Inner projections for two charged anyons with statistics parameter 3/4 in a trap

Two anyons in a plane gain the phase exp(iπα), α = 3/4, on exchange, and their wavefunction vanishes at contact. They have H = ½(p₁² + p₂² + r₁² + r₂²) + V in oscillator units, with V = 0.3/r at distance r. E is the third level with relative angular momentum α and an unexcited centre of mass.

Bounds are rounded outwards (lower ones down, upper ones up). Gaps come from the printed numbers.

Write the state as f(r) times the free r^(3/4) exp(−r²/4). On f, H = 11/4 + K + V, and means ⟨…⟩ have the weight r^(5/2) exp(−r²/2). Here Krᵏ = k rᵏ − k(k + 3/2) rᵏ⁻², so Kr = −(5/2)/r + r, Kr² = −7 + 2r², Kr³ = −(27/2)r + 3r³ and Kr⁴ = −22r² + 4r⁴. Its levels are 0, 2, 4, 6, 8, … ⟨Krᵏ⟩ = 0 and ⟨r⟩ = μ = √2 Γ(9/4)/Γ(7/4) ≈ 1.743416 give ⟨r⁻¹⟩ = (2/5)μ, ⟨r²⟩ = 7/2, ⟨r³⟩ = (9/2)μ, ⟨r⁴⟩ = 77/4, ⟨r⁵⟩ = (117/4)μ, ⟨r⁶⟩ = 1155/8, ⟨r⁷⟩ = (1989/8)μ, ⟨r⁸⟩ = 21945/16 and ⟨r⁹⟩ = (41769/16)μ.

Schwarz's inequality gives V ≥ |g⟩⟨g|/⟨g²/V⟩ for any g. Choosing g = (K − ε)f makes this weaker repulsion solvable: it lifts as many of K's levels above ε as the quadratic form G = ⟨fg⟩ + ⟨g²/V⟩ has negative directions. Try f = 1 − (4/7)r² + (4/77)r⁴, with Kf = 4 − (16/7)r² + (16/77)r⁴ and 1/V = r/0.3:
⟨f²⟩ = ⟨1 − (8/7)r² + (232/539)r⁴ − (32/539)r⁶ + (16/5929)r⁸⟩ = 1 − 4 + 58/7 − 60/7 + 285/77 = 32/77
⟨rf²⟩ = ⟨r − (8/7)r³ + (232/539)r⁵ − (32/539)r⁷ + (16/5929)r⁹⟩ = μ − (36/7)μ + (6786/539)μ − (7956/539)μ + (5967/847)μ = (4336/5929)μ.
So G ≈ 4.2500(ε − 4)² − 0.41558(ε − 4), negative from 4.000 to 4.098. Hence E − 11/4 ≥ 4.097.

At ε = 4.159, one of three levels must be lifted:
f = 1 + 0.0771r − 0.522r² − 0.0812r³ + 0.0696r⁴
g = −0.19275/r − 0.505 + 0.8526411r − 0.404202r² + 0.0941108r³ − 0.0110664r⁴
⟨fg⟩ ≈ −0.077390
⟨g²/V⟩ ≈ 0.077227.
G ≈ −0.000163 < 0, so E − 11/4 ≥ 4.159. Bazley's projection on 3, 4, 8, 16 and 32 of K's eigenfunctions gives 4.114, 4.134, 4.1516, 4.1570 and 4.1591.

Building f from the first n of 1, r, r², …, with Rayleigh–Ritz in the same, encloses E − 11/4. Gaps are relative to V's shift of this level, about 0.160.
n | lower | upper | gap | time
6 | 4.1604893 | 4.1604960 | 0.0042% | 20 ms
8 | 4.1604958350 | 4.1604958403 | 3.3×10⁻⁶% | 30 ms
So 6.9104958350 ≤ E ≤ 6.9104958403.